A moment hierarchy for spins 1/2 on a triakis tetrahedron with a site inserted in each edge

All 26 sites have spin s = 1/2. H = Σ J Sᵢ·Sⱼ over 36 bonds:
J = 1 on 1–9, 1–10, 1–11, 2–9, 2–12, 2–13, 2–14, 2–15, 2–16, 3–12, 3–17, 3–18, 4–10, 4–13, 4–17, 4–19, 4–20, 4–21, 5–19, 5–22, 5–23, 6–14, 6–18, 6–20, 6–22, 6–24, 6–25, 7–11, 7–15, 7–21, 7–23, 7–24, 7–26, 8–16, 8–25, 8–26
It has 6.7×10⁷ states and 24 site symmetries. Enclose its ground-state energy E₀.

Bounds are rounded outwards (lower ones down, upper ones up). Gaps and percentages come from the printed bounds.

Luttinger–Tisza. As a matrix, J + diag(μ) ⪰ 0 for μ = 3 on {1,3,5,8}, 6 on {2,4,6,7} and 2 on {9…26}. Then H + ½Σ μSᵢ² is a sum of squares, and E₀ ≥ −½Σ μ s(s+1) = −½(4×3×0.75 + 4×6×0.75 + 18×2×0.75) ≥ −27.000. With s² instead, unentangled states have ⟨H⟩ ≥ −9.000.

Or split H into solvable pieces and their symmetry images, and add up the minima. S(A) sums the spins on the sites A:
  S₂·S(9,12…16) ≥ −(1/2)×(3 + 1) = −2 [4 images]
  S₁·S(9,10,11) ≥ −(1/2)×(3/2 + 1) = −1.25; likewise S₃·S(12,17,18), S₅·S(19,22,23) and S₈·S(16,25,26)
So E₀ ≥ −4×2 − 4×1.25 = −13. Luttinger–Tisza's optimum would make S₂·S(9,12…16) ≈ −4.5, below its minimum.

Matrix-product states of spin 5 keeping 10, 30, 100 and 300 multiplets (9 s) certify E₀ ≤ −12.364, −12.437, −12.439 and −12.439. From below, minimize ⟨H⟩ over moments that obey ⟨O†O⟩ ≥ 0 for O in a growing span of operators, and two commutator conditions that any ground state meets. Quadratics are Sᵢ·Sⱼ, Sᵢ×Sⱼ and the symmetric traceless tensors SᵢᵃSⱼᵇ. Gaps are relative to the best trial energy, −12.439:
  the identity and the 26 spins, which is Luttinger–Tisza with the best μ (25 moments, <0.1 s): E₀ ≥ −27.000, gap 117%
  + quadratics on the 36 bonds (112 moments, <0.1 s): E₀ ≥ −13.538, gap 8.8%
  + quadratics on 126 pairs within distance 2 (850 moments, 1 s): E₀ ≥ −12.694, gap 2.1%
  + quadratics on all 325 pairs (2064 moments, 20 s): E₀ ≥ −12.552, gap 0.91%
  + ⟨[H, Sᵢ·Sⱼ×Sₖ]⟩ = 0 (2064 moments, 23 s): E₀ ≥ −12.539, gap 0.80%
  + ⟨[O†, [H, O]]⟩ ≥ 0 (2064 moments, 53 s): E₀ ≥ −12.493, gap 0.43%
  + Sᵢ(Sⱼ·Sₖ) and Sᵢ·Sⱼ×Sₖ on connected sites (3881 moments, 85 s): E₀ ≥ −12.459, gap 0.16%
So −0.4792 ≤ E₀/26 ≤ −0.4784. Entanglement gains at least −9 + 12.439 = 3.439, and the enclosure's width, 0.02, is 0.58% of that.

The quadratics gain 14.448 in reaching −12.552. That bound falls to −12.606 (under 1% of the gain lost) without Sᵢ·Sⱼ, falls to −12.594 (under 1% of the gain lost) without Sᵢ×Sⱼ and falls to −12.555 (under 1% of the gain lost) without the tensors.

Uncertified mean ⟨Sᵢ·Sⱼ⟩ in the last relaxation (trial state in brackets), for 120 of the 325 pairs:
  distance 1: −0.404 (−0.404) on 12 pairs like 1–9, −0.307 (−0.306) on 12 pairs like 2–9, −0.327 (−0.327) on 12 pairs like 2–13
  distance 2: 0.161 (0.160) on 12 pairs like 1–2, 0.171 (0.171) on 6 pairs like 2–4, 0.234 (0.234) on 12 pairs like 9–10, 0.199 (0.198) on 12 pairs like 9–12
  distance 3: −0.146 (−0.146) on 24 pairs like 1–12
  distance 4: 0.110 (0.109) on 6 pairs like 1–3
  distance 5: −0.136 (−0.137) on 12 pairs like 1–18
The pieces' gap of 4.5% arises as the trial state's unrounded correlations give S₂·S(9,12…16) ≈ −1.90 against −2 and S₁·S(9,10,11) ≈ −1.21 against −1.25.

With ⟨H⟩ at most the trial energy, quadratics and commutators certify that in any ground state ⟨Sᵢ·Sⱼ⟩, averaged over the 12 pairs like 2–9, is in [−0.32, −0.293], below the unentangled limit −0.25. Likewise 27.8 ≤ S(S+1) ≤ 30.8, so the total spin is 5. As no loop is frustrated, Lieb–Mattis agrees.